The order of the low levels of He₂H₂⁴⁺ (centred triangle, R = 1.5 bohr)

Two electrons move in the continuum around fixed nuclei: He(1), He(2) and H(2) form an equilateral triangle, at a distance R from H(1) at its centre, where R = 1.5. In atomic units Ĥ = h₁ + h₂ + 1/r₁₂, with h = −∇²/2 − 1/r_H(1) − 2/r_He(1) − 2/r_He(2) − 1/r_H(2). Energies omit the nuclear repulsion, 1/1.5 + 2·2/1.5 + 2·2/2.598 + 4/2.598 ≈ 6.413. The point group is C2v, with H(1) at (0, 0, 0.25), He(1) at (0, 1.30, −0.50), He(2) at (0, −1.30, −0.50) and H(2) at (0, 0, 1.75). Levels are numbered 1¹A₁, 2¹A₁, … in each sector. How much of their order can be proved?

Bounds are rounded outwards (lower ones down, upper ones up). Gaps come from the printed numbers.

The states of h below −0.85 are counted by the eigenvalues above 1 of its Birman–Schwinger kernel. Expanding that in 2024 Sturmians, with a bound on the rest, shows that eigenvalue number 29 is at most 0.975, so there are only 28: 12×a₁ + 7×b₂ + 6×b₁ + 3×a₂. Gaussian orbitals |i⟩ approximate those, and 3×b₂ + 3×a₁ + b₁ + a₂ more allow for correlation. Bounds on their residuals prove h ≥ Σ eᵢ|i⟩⟨i| − 0.85(1 − P), where P projects on all 36. These are the main ones used below, with their radius about the centre of charge, their mean inverse distance from each kind of centre (which shows where they sit) and their e:

orbital | √⟨r²⟩ | ⟨1/r_H(1)⟩ | ⟨1/r_He(1)⟩ | ⟨1/r_H(2)⟩ | e
1a₁ | 1.33 | 0.98 | 1.04 | 0.47 | −4.096
1b₂ | 1.55 | 0.69 | 1.25 | 0.40 | −3.754
2a₁ | 1.52 | 1.08 | 0.74 | 0.82 | −2.953
3a₁ | 1.86 | 0.80 | 0.63 | 0.69 | −2.299
1b₁ | 1.8 | 0.68 | 0.55 | 0.45 | −2.269
4a₁ | 2.2 | 0.59 | 0.52 | 0.57 | −1.958
2b₂ | 2.1 | 0.59 | 0.54 | 0.54 | −1.893

Without repulsion a configuration has its bare energy, the sum of its e. A state with an electron outside P is only known to lie above −4.096 − 0.85 = −4.946, a ceiling on every bound from these orbitals. Bazley's projection restores part of the repulsion: by Cauchy–Schwarz, 1/r₁₂ is at least the operator that is (Q r₁₂ Q)⁻¹ on a set Q of configurations and 0 elsewhere, so that replacement lowers every level. Here Q holds all 1296 products, and the true Ĥ in the same space gives upper bounds (55 s). Each gap is relative to the level's distance below the one-electron ion at −4.094.

level | leading configuration (uncertified) | its bare energy | lower | upper | gap
1¹A₁ | (1a₁)² 85% | −4.096 − 4.096 = −8.192 | −7.546 | −7.523 | 0.67%
1³B₂ | 1a₁ 1b₂ 99% | −4.096 − 3.754 = −7.850 | −7.401 | −7.391 | 0.30%
1¹B₂ | 1a₁ 1b₂ 90% | −4.096 − 3.754 = −7.850 | −6.909 | −6.843 | 2.4%
2¹A₁ | (1b₂)² 64% | −3.754 − 3.754 = −7.508 | −6.764 | −6.711 | 2.0%
1³A₁ | 1a₁ 2a₁ 98% | −4.096 − 2.953 = −7.049 | −6.527 | −6.513 | 0.58%
3¹A₁ | 1a₁ 2a₁ 66% | −4.096 − 2.953 = −7.049 | −6.311 | −6.246 | 3.0%
2³B₂ | 1b₂ 2a₁ 98% | −3.754 − 2.953 = −6.707 | −6.220 | −6.207 | 0.62%
2¹B₂ | 1b₂ 2a₁ 77% | −3.754 − 2.953 = −6.707 | −6.073 | −6.025 | 2.5%
2³A₁ | 1a₁ 3a₁ 96% | −4.096 − 2.299 = −6.395 | −5.900 | −5.875 | 1.4%
1³B₁ | 1a₁ 1b₁ 97% | −4.096 − 2.269 = −6.365 | −5.880 | −5.860 | 1.1%
1¹B₁ | 1a₁ 1b₁ 94% | −4.096 − 2.269 = −6.365 | −5.819 | −5.781 | 2.3%
4¹A₁ | 1a₁ 3a₁ 78% | −4.096 − 2.299 = −6.395 | −5.783 | −5.697 | 5.4%
3³A₁ | 1a₁ 4a₁ 95% | −4.096 − 1.958 = −6.054 | −5.606 | −5.591 | 1.0%
3³B₂ | 1b₂ 3a₁ 67% | −3.754 − 2.299 = −6.053 | −5.589 | −5.565 | 1.6%
1¹A₂ | 1b₂ 1b₁ 76% | −3.754 − 2.269 = −6.023 | −5.573 | −5.557 | 1.1%
5¹A₁ | 1a₁ 4a₁ 87% | −4.096 − 1.958 = −6.054 | −5.565 | −5.539 | 1.8%
1³A₂ | 1b₂ 1b₁ 86% | −3.754 − 2.269 = −6.023 | −5.561 | −5.544 | 1.2%
4³B₂ | 1a₁ 2b₂ 67% | −4.096 − 1.893 = −5.989 | −5.530 | −5.513 | 1.2%
3¹B₂ | 1a₁ 2b₂ 73% | −4.096 − 1.893 = −5.989 | −5.513 | −5.480 | 2.4%
4¹B₂ | 1b₂ 3a₁ 55% | −3.754 − 2.299 = −6.053 | −5.503 | −5.451 | 3.8%

The same calculation puts every other level at −5.393 or above, so exactly 11·1 + 9·3 = 38 states lie lower, counting each level's spin and spatial degeneracy. The proved order is 1¹A₁ < 1³B₂ < 1¹B₂ < 2¹A₁ < 1³A₁ < 3¹A₁ < 2³B₂ < 2¹B₂ < {2³A₁, 1³B₁} < {1¹B₁, 4¹A₁} < 3³A₁ < {3³B₂, 1¹A₂, 5¹A₁, 1³A₂} < {4³B₂, 3¹B₂, 4¹B₂}, with chains of overlapping enclosures in braces. Within braces, 3³B₂ lies below 1³A₂; 4³B₂ lies below 4¹B₂. Repulsion puts 4³B₂ below 4¹B₂, although 1a₁ 2b₂ starts 0.064 above 1b₂ 3a₁.

Separate Temple–Lehmann bounds with correlated Gaussians narrow 1¹A₁ to [−7.5261299, −7.5260747], 1³B₂ to [−7.3919098, −7.3918977], 1¹B₂ to [−6.8506092, −6.8505363], 2¹A₁ to [−6.71763, −6.71744] and 3¹A₁ to [−6.25516, −6.25456].

Where one configuration makes up at least half of both a triplet and a singlet of the same symmetry, the best of these enclosures test Hund's rule. The means are those of the pure configuration in each spin:

configuration | levels | ⟨r₁₂⟩ | ⟨1/r₁₂⟩ | singlet − triplet | lower level
1a₁ 1b₂ | 1³B₂, 1¹B₂ | 2.37, 1.18 | 0.466, 1.16 | [0.5412885, 0.5413735] | triplet
1a₁ 2a₁ | 1³A₁, 3¹A₁ | 2.06, 1.76 | 0.553, 0.814 | [0.25784, 0.27244] | triplet
1b₂ 2a₁ | 2³B₂, 2¹B₂ | 2.27, 1.91 | 0.510, 0.747 | [0.134, 0.195] | triplet
1a₁ 3a₁ | 2³A₁, 4¹A₁ | 2.19, 2.05 | 0.538, 0.707 | [0.092, 0.203] | triplet
1a₁ 1b₁ | 1³B₁, 1¹B₁ | 2.19, 1.97 | 0.528, 0.645 | [0.041, 0.099] | triplet
1a₁ 4a₁ | 3³A₁, 5¹A₁ | 2.41, 2.33 | 0.481, 0.560 | [0.026, 0.067] | triplet
1b₂ 3a₁ | 3³B₂, 4¹B₂ | 2.39, 2.13 | 0.518, 0.641 | [0.062, 0.138] | triplet
1b₂ 1b₁ | 1³A₂, 1¹A₂ | 2.23, 2.20 | 0.520, 0.567 | [−0.029, 0.004] | undecided
1a₁ 2b₂ | 4³B₂, 3¹B₂ | 2.42, 2.37 | 0.490, 0.561 | [0.000, 0.050] | undecided